A one-dimensional cluster A₂BC with contact forces

The real line holds two bosons A of mass 1, one particle B of mass 2 and one particle C of mass 1. H = Σpᵢ²/2mᵢ + Σgᵢⱼδ(xᵢ − xⱼ) over six pairs (ħ = 1), where g(AA) = −1, g(AB) = −3, g(AC) = −4 and g(BC) = 1. Is A₂BC stable, and where is the bottom E of its spectrum?

Decimal bounds, including those on the margin of stability, are rounded outwards (lower ones down, upper ones up). Percentages come from the printed bounds.

A pair of reduced mass μ has the cusp exp(−κ|x|), with κ = −μg: κ(AA) = 1 × 1/2 = 1/2, κ(AB) = 3 × 2/3 = 2, κ(AC) = 4 × 1/2 = 2 and κ(BC) = −1 × 2/3 = −2/3. So A₂ is bound at −½ × 1/2 × 1 = −1/4, AB is bound at −½ × 2 × 3 = −3 and AC is bound at −½ × 2 × 4 = −4.

Hall–Post: the internal kinetic energy is the sum of the pairs' relative ones with weights (mᵢ + mⱼ)/5, and each weight divides that pair's energy. Dropping the BC repulsion leaves E ≥ −(1/4)/(2/5) − 2 × 3/(3/5) − 2 × 4/(2/5) = −245/8 = −30.6250.

Barta: E is at least the least Hψ/ψ of any positive ψ. The product ψ of the six cusps cancels every δ, and decays in each gap at the rate a = Σκ of the pairs spanning it. With vᵢ = −∂ᵢ ln ψ/mᵢ, the six orderings up to reflection have
ordering | a | v | Hψ/ψ = −Σ½mv² | probability, rounded to sum to 1
AABC | 9/2, 8, 10/3 | −9/2, −7/2, 7/3, 10/3 | −81/8 − 49/8 − 49/9 − 50/9 = −109/4 | 0.0949
AACB | 9/2, 8, 10/3 | −9/2, −7/2, 14/3, 5/3 | −81/8 − 49/8 − 98/9 − 25/9 = −359/12 | 0.0949
ABAC | 9/2, 23/6, 10/3 | −9/2, 1/3, 1/2, 10/3 | −81/8 − 1/9 − 1/8 − 50/9 = −191/12 | 0.1981
ABCA | 9/2, 23/6, 9/2 | −9/2, 1/3, −2/3, 9/2 | −81/8 − 1/9 − 2/9 − 81/8 = −247/12 | 0.1467
ACAB | 9/2, 23/6, 10/3 | −9/2, 2/3, 1/2, 5/3 | −81/8 − 2/9 − 1/8 − 25/9 = −53/4 | 0.1981
BAAC | 10/3, 23/6, 10/3 | −5/3, −1/2, 1/2, 10/3 | −25/9 − 1/8 − 1/8 − 50/9 = −103/12 | 0.2673
The least value, in AACB, proves E ≥ −359/12 ≥ −29.9167. The probabilities go as 1/Πa, and averaging with their unrounded values gives E ≤ −154397/9348 ≤ −16.5165.

The v need not be a gradient. Squaring ∂ᵢ + mᵢvᵢ proves E ≥ −max Σ½mv² whenever the separation speeds of two neighbours, before and after their exchange, add up to at least −2g: 2 for AA, 6 for AB, 8 for AC and −2 for BC. The optimum rounds to this, with v reversed and negated in mirror images.
ordering | v | Σ½mv²
AABC | −3.73, −2.73, 2, 2.48 | 17.7581
AACB | −3.55, −2.55, 3.68, 1.2 | 17.7637
ABAC | −4.25, −0.36, 0.91, 4.06 | 17.8167
ABCA | −4.17, 0.33, −0.67, 4.18 | 17.764
ACAB | −4.76, −0.89, 0.88, 2.38 | 17.77645
BAAC | −2.49, −0.38, 0.62, 4.75 | 17.74575
In ABAC, for instance, AB has 3.89 + 2.11 = 6 with BAAC, BA has 1.27 + 4.73 = 6 with AABC and AC has 3.15 + 4.85 = 8 with ABCA. Hence E ≥ −17.8167.

For an upper bound, let the rate in a gap depend freely on the two groups that it separates: a = 4.3 for A–ABC, 4 for B–A₂C, 3.8 for C–A₂B, 7.3 for A₂–BC and 4.5 for AB–AC.
ordering | probability | v | Σ½mv² | contacts Σga
AABC | 0.1206 | −4.3, −3, 1.75, 3.8 | 24.03 | −4.3 − 21.9 + 3.8 = −22.4
AACB | 0.1146 | −4.3, −3, 3.3, 2 | 23.19 | −4.3 − 29.2 + 4 = −29.5
ABAC | 0.1957 | −4.3, −0.1, 0.7, 3.8 | 16.72 | −12.9 − 13.5 − 15.2 = −41.6
ABCA | 0.1729 | −4.3, −0.1, 0.2, 4.3 | 18.52 | −12.9 + 4.5 − 17.2 = −25.6
ACAB | 0.1859 | −4.3, −0.2, 0.5, 2 | 13.39 | −17.2 − 18 − 12 = −47.2
BAAC | 0.2103 | −2, −0.5, 0.7, 3.8 | 11.59 | −12 − 4.5 − 15.2 = −31.7
The unrounded entries give E ≤ −17.1336, and sums of 3, 8 and 24 such functions, with identical particles told apart and then symmetrized, give −17.2320, −17.3303 and −17.3632 (1.2 s).

Against E ≤ −17.3632, relative gaps are 76% for Hall–Post, 72% for Barta and 2.4% for the unrounded v, whose bound is −17.7723 (20 ms). Dropping the BC repulsion lowers that to −19.378. Uncertified, the optimum's multipliers (and the trial state) give probability 0.191 (0.202) to ABAC, 0.163 (0.186) to BAAC and 0.163 (0.183) to ACAB, the trial state's three likeliest orderings, while ⟨δ⟩ is 1.96 (1.96) for AA, 2.54 (2.50) for AB, 2.47 (2.42) for AC and 1.38 (1.61) for BC.

The same bound on the fragments gives thresholds of at least −9.8386 for B + A₂C, at least −7.3960 for C + A₂B, −7 for AB + AC, at least −6.8588 for A + ABC and −1/4 for A₂ + BC. So A₂BC is stable, by at least 7.5246, or about 43% of |E|.